The order of the low levels of He₂H³⁺ (isosceles triangle with apex angle 90°, R = 1.25 bohr)

Two electrons move in the continuum around fixed nuclei: He(1) and H are each a distance R from He(2), at an angle of 90°, where R = 1.25. In atomic units Ĥ = h₁ + h₂ + 1/r₁₂, with h = −∇²/2 − 2/r_He(1) − 2/r_He(2) − 1/r_H. Energies omit the nuclear repulsion, 2/1.25 + 4/1.25 + 2/1.768 ≈ 5.931. The point group is Cs, with He(1) at (0.79, 0, 0), He(2) at (−0.40, −0.40, 0) and H at (−0.79, 0.79, 0). Levels are numbered 1¹A′, 2¹A′, … in each sector. How much of their order can be proved?

Bounds are rounded outwards (lower ones down, upper ones up). Gaps come from the printed numbers.

The states of h below −0.57 are counted by the eigenvalues above 1 of its Birman–Schwinger kernel. Expanding that in 1950 Sturmians, with a bound on the rest, shows that eigenvalue number 31 is at most 0.968, so there are only 30: 20×a′ + 10×a″. Gaussian orbitals |i⟩ approximate those, and 5×a′ + 3×a″ more allow for correlation. Bounds on their residuals prove h ≥ Σ eᵢ|i⟩⟨i| − 0.57(1 − P), where P projects on all 38. These are the main ones used below, with their radius about the centre of charge, their mean inverse distance from each kind of centre (which shows where they sit) and their e:

orbital | √⟨r²⟩ | ⟨1/r_He(1)⟩ | ⟨1/r_He(2)⟩ | ⟨1/r_H⟩ | e
1a′ | 0.881 | 1.36 | 1.64 | 0.78 | −4.707
2a′ | 1.13 | 1.62 | 1.30 | 0.70 | −3.443
3a′ | 1.44 | 0.67 | 0.90 | 1.22 | −2.579
1a″ | 1.57 | 0.72 | 0.77 | 0.61 | −2.200
4a′ | 2.1 | 0.59 | 0.69 | 0.52 | −1.837
5a′ | 2.2 | 0.66 | 0.54 | 0.62 | −1.533

Without repulsion a configuration has its bare energy, the sum of its e. A state with an electron outside P is only known to lie above −4.707 − 0.57 = −5.277, a ceiling on every bound from these orbitals. Bazley's projection restores part of the repulsion: by Cauchy–Schwarz, 1/r₁₂ is at least the operator that is (Q r₁₂ Q)⁻¹ on a set Q of configurations and 0 elsewhere, so that replacement lowers every level. Here Q holds all 1444 products, and the true Ĥ in the same space gives upper bounds (21 s). Each gap is relative to the level's distance below the one-electron ion at −4.706.

level | leading configuration (uncertified) | its bare energy | lower | upper | gap
1¹A′ | (1a′)² 97% | −4.707 − 4.707 = −9.414 | −8.385 | −8.326 | 1.6%
1³A′ | 1a′ 2a′ 99% | −4.707 − 3.443 = −8.150 | −7.453 | −7.437 | 0.59%
2¹A′ | 1a′ 2a′ 93% | −4.707 − 3.443 = −8.150 | −7.031 | −6.939 | 4.1%
2³A′ | 1a′ 3a′ 98% | −4.707 − 2.579 = −7.286 | −6.661 | −6.636 | 1.3%
3¹A′ | 1a′ 3a′ 92% | −4.707 − 2.579 = −7.286 | −6.535 | −6.469 | 3.7%
1³A″ | 1a′ 1a″ 97% | −4.707 − 2.200 = −6.907 | −6.288 | −6.274 | 0.89%
1¹A″ | 1a′ 1a″ 93% | −4.707 − 2.200 = −6.907 | −6.196 | −6.165 | 2.1%
3³A′ | 1a′ 4a′ 96% | −4.707 − 1.837 = −6.544 | −6.037 | −6.027 | 0.76%
4¹A′ | (2a′)² 56% | −3.443 − 3.443 = −6.886 | −6.017 | −5.965 | 4.1%
5¹A′ | 1a′ 4a′ 64% | −4.707 − 1.837 = −6.544 | −5.973 | −5.937 | 2.9%
4³A′ | 1a′ 5a′ 88% | −4.707 − 1.533 = −6.240 | −5.771 | −5.753 | 1.7%

The same calculation puts every other level at −5.751 or above, so exactly 6·1 + 5·3 = 21 states lie lower, counting each level's spin and spatial degeneracy. The proved order is 1¹A′ < 1³A′ < 2¹A′ < 2³A′ < 3¹A′ < 1³A″ < 1¹A″ < 3³A′ < {4¹A′, 5¹A′} < 4³A′, with overlapping enclosures in braces. Repulsion puts 3³A′ below 4¹A′, although 1a′ 4a′ starts 0.342 above (2a′)².

Separate Temple–Lehmann bounds with correlated Gaussians narrow 1¹A′ to [−8.3324803, −8.3324145], 1³A′ to [−7.438951, −7.438821], 2¹A′ to [−6.95068, −6.94992], 3¹A′ to [−6.4832, −6.4809] and 1³A″ to [−6.277008, −6.276544].

Where one configuration makes up at least half of both a triplet and a singlet of the same symmetry, the best of these enclosures test Hund's rule. The means are those of the pure configuration in each spin:

configuration | levels | ⟨r₁₂⟩ | ⟨1/r₁₂⟩ | singlet − triplet | lower level
1a′ 2a′ | 1³A′, 2¹A′ | 1.56, 1.01 | 0.728, 1.34 | [0.488141, 0.489031] | triplet
1a′ 3a′ | 2³A′, 3¹A′ | 1.72, 1.50 | 0.669, 0.879 | [0.1528, 0.1801] | triplet
1a′ 1a″ | 1³A″, 1¹A″ | 1.76, 1.56 | 0.662, 0.826 | [0.080544, 0.112008] | triplet
1a′ 4a′ | 3³A′, 5¹A′ | 2.14, 2.08 | 0.546, 0.668 | [0.054, 0.100] | triplet